A band-filling lower bound for the Hubbard model on the square lattice with diagonal bonds at n = 8/5

Spin-½ electrons move on an infinite two-dimensional lattice. The bond vectors, in the lattice basis, are of two types:
  α (sides): (1,0), (0,1), with t = 1
  β (diagonals): (1,1), (1,−1), with t = 0.5
Each site has eight bonds.

  H = −Σ_bonds t T_ij + Σ_sites U d_i,

with T_ij = Σ_σ (c†_iσ c_jσ + h.c.), n_i = n_i↑ + n_i↓ and d_i = n_i↑ n_i↓. Here U = 4. There are n = 8/5 electrons per site, and e is the ground-state energy per site. How well does Pauli's principle for the Hubbard operators bound e?

Bounds are rounded outwards (lower ones down, upper ones up), and a tiny safety margin can shift even round values. Gaps come from the printed numbers.

All sites are equivalent, so a ground state averaged over lattice symmetries and spin rotations has ⟨n_iσ⟩ = 4/5. Split c_σ into ξ_σ = c_σ(1 − n_−σ) and η_σ = c_σ n_−σ. Their mean anticommutators are 1/5 and 4/5, with no cross term. On a site Σ_σ η†η = 2d and ξ†η = 0, so for any μ and λ, H − μN is a quadratic form in (ξ, η). Each level ε of the hopping matrix gives it the block [[ε − μ, ε − λ], [ε − λ, ε − μ + 2]]. Since 0 ≤ A†A ≤ {A, A†} for any sum A of these operators, the matching block of occupations lies between 0 and diag(1/5, 4/5). Its least energy f is the sum of the negative eigenvalues of that diagonal matrix times the form's block. They solve E² − τE + D = 0, with τ the product's trace and D its determinant. With both spins,
  e ≥ 1.6μ + 2 avg f(ε),
where avg is the mean over the levels.

The band is ε = −2 cos k₁ − 2 cos k₂ − cos(k₁ + k₂) − cos(k₁ − k₂). Let w sum the products of t over the walks of j steps from the origin to each site. By j:
    1: 1 on (−1,0), (0,−1), (0,1), (1,0); 0.5 on (−1,−1), (−1,1), (1,−1), (1,1). Σw² = 5.
    2: 5 on (0,0); 2 on 8 sites; 1.5 on 4 sites; 1 on 8 sites; 0.25 on 4 sites. Σw² = 74.25.
    3: 13.5 on 4 sites; 12 on (0,0); 10.125 on 4 sites; 6 on 4 sites; 5.25 on 8 sites; 3 on 4 sites; 2.5 on 4 sites; 1.875 on 8 sites; 0.75 on 8 sites; 0.125 on 4 sites. Σw² = 1741.25.
    4: 74.25 on (0,0); 57 on 4 sites; 51 on 4 sites; 38.5 on 4 sites; 32 on 8 sites; 19 on 4 sites; 15 on 4 sites; 13 on 8 sites; 8 on 8 sites; 4.375 on 4 sites; 3.5 on 8 sites; 3 on 4 sites; 1.75 on 8 sites; 0.5 on 8 sites; 0.0625 on 4 sites. Σw² ≈ 47479.
The moment M_j = avg ε^j is (−1)^j w at the start, and M_2j = Σw². These and longer walks give M_1 = 0, M_2 = 5, M_3 = −12, M_4 = 74.25, M_5 = −330, M_6 = 1741.25, M_7 = −8925 and M_8 ≈ 47479. Numbers marked ≈ are rounded from exact fractions, which the later steps use.

A site's |t| add up to 6, so x = ε/6 lies in [−1, 1], and any polynomial p(x) ≤ f there gives a bound. It suffices that p ≤ 0, p ≤ τ and p² − τp + D ≥ 0, which exact root isolation confirms. The mean of x^j is M_j/6^j, shown rounded where it is long.
  μ = 3.4, λ = 2.3: τ = ε − 1.8, D = −0.032ε − 0.0848, p = −3.073x² + 4.778x − 1.938, and 5.44 + 2(−1.938 − 3.073 × 5/36) gives e ≥ 0.7103.
  μ = 3.6, λ = 2.3: τ = ε − 2, D = −0.096ε + 0.0752, p = −4.681x⁴ − 6.111x³ − 1.519x² + 6.31x − 2.013, and 5.76 + 2(−2.013 − 1.519 × 5/36 − 6.111 × (−1/18) − 4.681 × 11/192) gives e ≥ 1.4546.
  μ = 3.7, λ = 2.1: τ = ε − 2.1, D = −0.192ε + 0.3008, p = −12.689x⁶ − 26.709x⁵ − 16.797x⁴ − 1.598x³ + 1.208x² + 6.139x − 2.134, and 5.92 + 2(−2.134 + 1.208 × 5/36 − 1.598 × (−1/18) − 16.797 × 11/192 − 26.709 × (−0.042438) − 12.689 × 0.037321) gives e ≥ 1.5602.
For the last, with each entry rounded from its exact value:
ε | τ | D | roots | f | p
−6 | −8.100 | 1.453 | −7.916, −0.184 | −8.100 | −8.244
−4.5 | −6.600 | 1.165 | −6.419, −0.181 | −6.600 | −6.619
−3 | −5.100 | 0.877 | −4.922, −0.178 | −5.100 | −5.115
−1.5 | −3.600 | 0.589 | −3.428, −0.172 | −3.600 | −3.611
0 | −2.100 | 0.301 | −1.945, −0.155 | −2.100 | −2.134
1.5 | −0.600 | 0.013 | −0.578, −0.022 | −0.600 | −0.644
3 | 0.900 | −0.275 | −0.241, 1.141 | −0.241 | −1.045
4.5 | 2.400 | −0.563 | −0.215, 2.615 | −0.215 | −11.436
6 | 3.900 | −0.851 | −0.207, 4.107 | −0.207 | −52.580

Upper bounds come from trial states. Uncorrelated sites, filled at random so as to minimize just the on-site terms, have energy 2.4. A Hartree–Fock state (local spins up to 0.20, a net spin of 0.20 per site) gives e ≤ 1.6617. Separate strips holding 3/4 of the bonds, in matrix-product states of bond dimension 50, give e ≤ 1.7282. A gap is the distance from a lower bound to 1.6617, relative to the energy 2.4 − 1.6617 = 0.7383 gained over the uncorrelated sites.

Higher degrees use longer walks:
highest degree allowed | μ | λ | lower bound | gap | seconds
2 | 3.4 | 2.3 | 0.7103 | 129% | 0.2
4 | 3.6 | 2.3 | 1.4546 | 28% | 0.1
6 | 3.7 | 2.1 | 1.5602 | 14% | 0.2
8 | 3.77 | 2.06 | 1.5897 | 9.8% | 0.2
12 | 3.79 | 1.98 | 1.6066 | 7.5% | 0.4
16 | 3.85 | 1.97 | 1.6114 | 6.8% | 0.6
24 | 3.88 | 1.97 | 1.6134 | 6.5% | 1

Bounding the two parts of H separately gives −0.7949 for the free band (at degree 24) and 2.4 for the on-site term, or 1.6051 together, a gap of 7.7%. With λ = μ, so that no multiple of ξ†η = 0 is added to H − μ Σ c†c, degree 24 gives 0.7110 in place of 1.6134.

Anderson's bound instead spreads one cell of H − μN over equivalent terms of an operator h on the sites 00 01 02 10 11 12, numbered from 1, and takes its lowest level over all particle numbers. Sites are named by position, so 10 is the site at (1,0). The best weights, at μ = 6, round to
  h = −(T_12 + T_23 + T_45 + T_56)/4 − 0.5(T_14 + T_36)/2 − 0.5 T_25 − (T_15 + T_24 + T_26 + T_35)/4 + 2.83(d_1 + d_3 + d_4 + d_6)/4 + 1.17(d_2 + d_5)/2 − 3.83(n_1 + n_3 + n_4 + n_6)/4 − 2.17(n_2 + n_5)/2.
With 0, 1, 2, … electrons the lowest levels are about 0.00, −2.13, −4.14, −5.29, −6.32, −6.85, −7.38, −7.73, −8.000, −8.000, −8.000, −8.000, −8.000. The proved minimum gives e ≥ −8.0001 + 6 × 1.6 = 1.5999.
Below, U varies, and new upper bounds are from mean-field states.
U | separate parts | degree 24 | cluster | upper bound
1 | −0.1949 | −0.1866 | −0.2001 | −0.1494
2 | 0.4051 | 0.4134 | 0.3999 | 0.4617
4 | 1.6051 | 1.6134 | 1.5999 | 1.6617
8 | 4.0051 | 4.0134 | 3.9999 | 4.0617
16 | 8.8051 | 8.8134 | 8.7999 | 8.8617
The cluster never beats the degree-24 bound here.

Result: 1.6134 ≤ e ≤ 1.6617, a gap of 6.5%. The lower bound comes from band filling at degree 24, by a separate certificate that is not shown.